Bounds on the magnetization of the Hubbard model on the square tube at n = 1

Spin-½ electrons move on an infinite one-dimensional lattice with sites A, B, C and D in each cell. Each cell's bonds, with the far end's cell offset in brackets, are of two types:
  α (legs): A–A(1), B–B(1), C–C(1), D–D(1), with t = 1
  β (rungs): A–B, A–D, B–C, C–D, with t = 2
Each site has four bonds.

  H = −Σ_bonds t T_ij + Σ_sites (U/2) q_i²,

with T_ij = Σ_σ (c†_iσ c_jσ + h.c.) and q_i = n_i − 1. Here U = 4. There is n = 1 electron per site. Let m be twice the total Sᶻ per site, and e(m) the lowest energy per site at that m. How large can m be in a ground state, with and without a field term −b m?

Bounds are rounded outwards (lower ones down, upper ones up), the lines' intercepts down and trial values Φ up; a tiny safety margin can shift even round values. Percentages come from the printed numbers, and the percentage of saturation is rounded up.

Lower bounds come from Anderson's argument. In a symmetry-averaged state equivalent terms have equal means, so one cell of H − 2bSᶻ has the same mean as any cluster operator h with the same total coefficient for each type of term. That mean is at least the lowest level of h over all particle numbers. All sites are equivalent. The coefficients are optimized on the sites A0 B0 C0 B1, and then on A0 B0 A1 B1 C1 D1 A2 B2, there with T_ij and S_i·S_j allowed on further pairs (S_i the spin at i), in 10 s a point. Sites are named by position, so B1 is site B of cell 1. Upper bounds are from matrix-product states of bond dimension up to 56. The gap between the two is given relative to the energy 1.736 that the lowest trial state gains over uncorrelated sites, filled at random so as to minimize just the on-site terms. These have energy 0.

At m = 1/4, with sites numbered from 1 as listed, the coefficients on four sites, at b = 0.53, round to
  h = −4 T_24 − 8(T_12 + T_23)/2 + 8 q_2² − 4.24 Sᶻ_2.
With 0, 1, 2, … electrons the lowest levels are about 8.00, −5.64, −10.692, −10.692, −10.692, −10.692, −10.692, −5.64, 8.00. The proved minimum gives e ≥ [−10.6921 + 0.53]/4 ≥ −2.541.

At m = 5/6, the coefficients on four sites, at b = 4.61, round to
  h = −4 T_24 − 8(T_12 + T_23)/2 + 1.86(q_1² + q_3²)/2 + 5.21 q_2² + 0.93 q_4² − 12.29(Sᶻ_1 + Sᶻ_3)/2 − 18.44 Sᶻ_2 − 6.15 Sᶻ_4.
The levels are about 8.00, −9.89, −13.89, −17.89, −18.440, −17.89, −13.89, −9.89, 8.00. The proved minimum gives e ≥ [−18.4401 + 4.61 × 10/3]/4 ≥ −0.769. A separate certificate, not shown, has less rounded coefficients, and its own minimum over all particle numbers gives −0.768.

The table's other lower bounds, including all those on 8 sites, come from separate certificates that are not shown. Unless stated otherwise, what follows uses the better lower bound in each row. Full polarization is m = 1. Each certificate holds at every m, as a line of slope b below e(m).
m | lower bound, 4 sites | lower bound, 8 sites | upper bound | gap | the better bound's line
0 | −2.606 | −2.116 | −1.736 | 22% | −2.116
1/4 | −2.541 | −1.895 | −1.618 | 16% | −2.169 + 1.094m
1/2 | −2.303 | −1.579 | −1.362 | 13% | −2.307 + 1.456m
2/3 | −1.536 | −1.291 | −1.097 | 11% | −2.743 + 2.178m
3/4 | −1.152 | −1.086 | −0.906 | 10% | −4.157 + 4.094m
5/6 | −0.768 | −0.724 | −0.650 | 4.3% | −4.342 + 4.341m
The fully polarized state is a single product state, with e(1) = 0 exactly.

Without a field, no line may lie above a trial energy at the ground state's m. Here the state with m = 0 reaches −1.736, so m ≤ (−1.736 + 2.307)/1.456 ≤ 0.40. That is 40% of saturation at most. The lattice is bipartite with equal sublattices and half filled, so by Lieb's theorem finite periodic samples of even length have singlet ground states. By convexity and spin reversal e(0) is the minimum, so full polarization costs at least 0.000 + 1.736 = 1.736 and at most 0.000 + 2.116 = 2.116 per site. To beat the state with m = 5/6, saturation needs b ≥ (0.000 + 0.650)/(1/6) ≥ 3.900.

In a field, m minimizes e − bm. A line a + sm and a trial value Φ of e − bm then require a + (s − b)m ≤ Φ.
  At b = 1 the state with m = 1/4 reaches −1.868, so m ≤ (−1.868 + 4.157)/(4.094 − 1) ≤ 0.74.
  At b = 1.5 the state with m = 1/2 reaches −2.112, so m ≤ (−2.112 + 4.342)/(4.341 − 1.5) ≤ 0.79.
  At b = 2.5 the state with m = 3/4 reaches −2.781, so m ≥ (−2.781 + 2.307)/(1.456 − 2.5) ≥ 0.45 and m ≤ (−2.781 + 4.342)/(4.341 − 2.5) ≤ 0.85.
  At b = 3.5 the state with m = 5/6 reaches −3.566, so m ≥ (−3.566 + 2.743)/(2.178 − 3.5) ≥ 0.62 and m ≤ (−3.566 + 4.342)/(4.341 − 3.5) ≤ 0.93.

Convexity also brackets the field that holds a given m between chords (lower limits under 0.01 are left out):
  m = 1/4: b ≤ (−1.097 + 1.895)/(5/12) ≤ 1.92
  m = 1/2: b ≥ (−1.579 + 1.736)/0.5 ≥ 0.31 and b ≤ (−0.906 + 1.579)/0.25 ≤ 2.70
  m = 2/3: b ≥ (−1.291 + 1.618)/(5/12) ≥ 0.78 and b ≤ (−0.650 + 1.291)/(1/6) ≤ 3.85
  m = 3/4: b ≥ (−1.086 + 1.362)/0.25 ≥ 1.10 and b ≤ (0.000 + 1.086)/0.25 ≤ 4.35
  m = 5/6: b ≥ (−0.724 + 1.097)/(1/6) ≥ 2.23 and b ≤ (0.000 + 0.724)/(1/6) ≤ 4.35